Bottom of the lowest band, from local energies, in a one-dimensional lattice with a centre of inversion

A particle in the infinite continuum has H = −∇² + V, where

V = −4 C₁ + 4 C₂ + C₃
C₁ = cos x
C₂ = cos 2x
C₃ = cos 5x

Here x is the position times the lattice's wave number b, and energies are in units of ħ²b²/2m. Bound the least energy E₀, which is measured from V's mean.

Bounds are rounded outwards (lower ones down, upper ones up). Percentages come from the printed numbers.

Term by term V ≥ −(4×1 + 4×1 + 1×1) = −9, and subdividing the cell proves V ≥ v = −4.03. To improve on E₀ ≥ −4.03, write H = (∇ + ∇S)†·(∇ + ∇S) + ε, with S real and periodic. Here ε = V + ∇²S − |∇S|² is the local energy of exp(−S). The first term is nonnegative and annihilates exp(−S), so min ε ≤ E₀ ≤ max ε (Barta).

Build S from C₁, C₂ and C₃. Each symmetrized wave C below has −∇²C = tC, so its coefficient in ∇Cᵢ·∇Cⱼ is that in CᵢCⱼ times (tᵢ + tⱼ − t)/2.

wave | t | size at most
C₁ | 1 | 1
C₂ | 4 | 1
C₃ | 25 | 1
C₄ = cos 3x | 9 | 1
C₅ = cos 4x | 16 | 1
C₆ = cos 6x | 36 | 1
C₇ = cos 7x | 49 | 1
C₈ = cos 10x | 100 | 1

C₁² = 1/2 + (1/2) C₂, so |∇C₁|² = 1/2 − (1/2) C₂
C₁C₂ = (1/2) C₁ + (1/2) C₄, so ∇C₁·∇C₂ = C₁ − C₄
C₁C₃ = (1/2) C₅ + (1/2) C₆, so ∇C₁·∇C₃ = (5/2) C₅ − (5/2) C₆
C₂² = 1/2 + (1/2) C₅, so |∇C₂|² = 2 − 2 C₅
C₂C₃ = (1/2) C₄ + (1/2) C₇, so ∇C₂·∇C₃ = 5 C₄ − 5 C₇
C₃² = 1/2 + (1/2) C₈, so |∇C₃|² = 25/2 − (25/2) C₈

For S = s₁C₁ + s₂C₂ + s₃C₃, ε has mean −0.5 s₁² − 2 s₂² − 12.5 s₃², and its terms include C₁ times −4 − s₁ − 2 s₁s₂, C₂ times 4 − 4 s₂ + 0.5 s₁² and C₃ times 1 − 25 s₃.

The coefficients −4, 1 and 0.04 would make ∇²S cancel V. Tuned for a term-by-term estimate, S = −0.3 C₁ + 0.4 C₂ + 0.04 C₃ gives
ε = −0.385 − 3.46 C₁ + 2.445 C₂ − 0.4 C₄ + 0.38 C₅ − 0.06 C₆ + 0.16 C₇ + 0.02 C₈.
The waves add up to at most 6.925 in size, so E₀ ≥ −7.31, which is no better than v.

Tuned for the true minimum, S = −0.76 C₁ + 0.55 C₂ + 0.038 C₃ gives
ε = −0.91185 − 2.404 C₁ + 2.0888 C₂ + 0.05 C₃ − 1.045 C₄ + 0.7494 C₅ − 0.1444 C₆ + 0.209 C₇ + 0.01805 C₈.
Subdivision proves −2.53 ≤ ε ≤ 5.0 everywhere.

Since min ε is concave in S, it can be maximized numerically, and then proved by subdivision. The listed waves join S in order of their terms' sizes in the last ε above. The shortfall is measured from the upper end of −2.257831 ≤ E₀ ≤ −2.257830, which Ritz's method and a Schur complement give in 55 fully symmetric functions (the ground state is positive, so it has that symmetry).

waves in S | rounded coefficients of C₁, C₂, C₃ | E₀ ≥ | relative shortfall | time
C₁, C₂ and C₃ | −0.76, 0.55, 0.039 | −2.52 | 12% | 11 ms
+ C₄, C₅ | −0.92, 0.63, 0.030 | −2.41 | 6.7% | 27 ms
+ C₆, C₇, C₈ | −0.93, 0.69, 0.039 | −2.291 | 1.5% | 48 ms
+ 8 more from the previous row's ε | −1.1, 0.84, 0.0007 | −2.25808 | 0.011% | 75 ms

Second-order perturbation theory gives −4²×(1/2)/1 − 4²×(1/2)/4 − 1²×(1/2)/25 ≈ −10.02, which is provably too low, by about 344% of |E₀|.

Scale V by λ, and compare the first row's bound and relative shortfall with those of the Schur complement on the 6 functions of least t, which lowers λV among the rest to a floor proved afresh for each λ. Barta's bounds use the unrounded coefficients.

λ | E₀ at most | floor of λV | rounded coefficients in S | Barta | Schur
0.25 | −0.3411313 | −1.01 | −0.43, 0.20, 0.011 | −0.403 (18%) | −0.3411334 (0.00062%)
1 | −2.257830 | −4.03 | −0.76, 0.55, 0.039 | −2.52 (12%) | −2.25812 (0.013%)
4 | −12.041 | −16.2 | −1.3, 1.1, 0.10 | −12.57 (4.4%) | −12.064 (0.19%)
16 | −54.99 | −64.5 | −2.0, 2.3, 0.27 | −55.52 (0.96%) | −62.3 (13%)

Barta's bound is the higher only at λ = 16.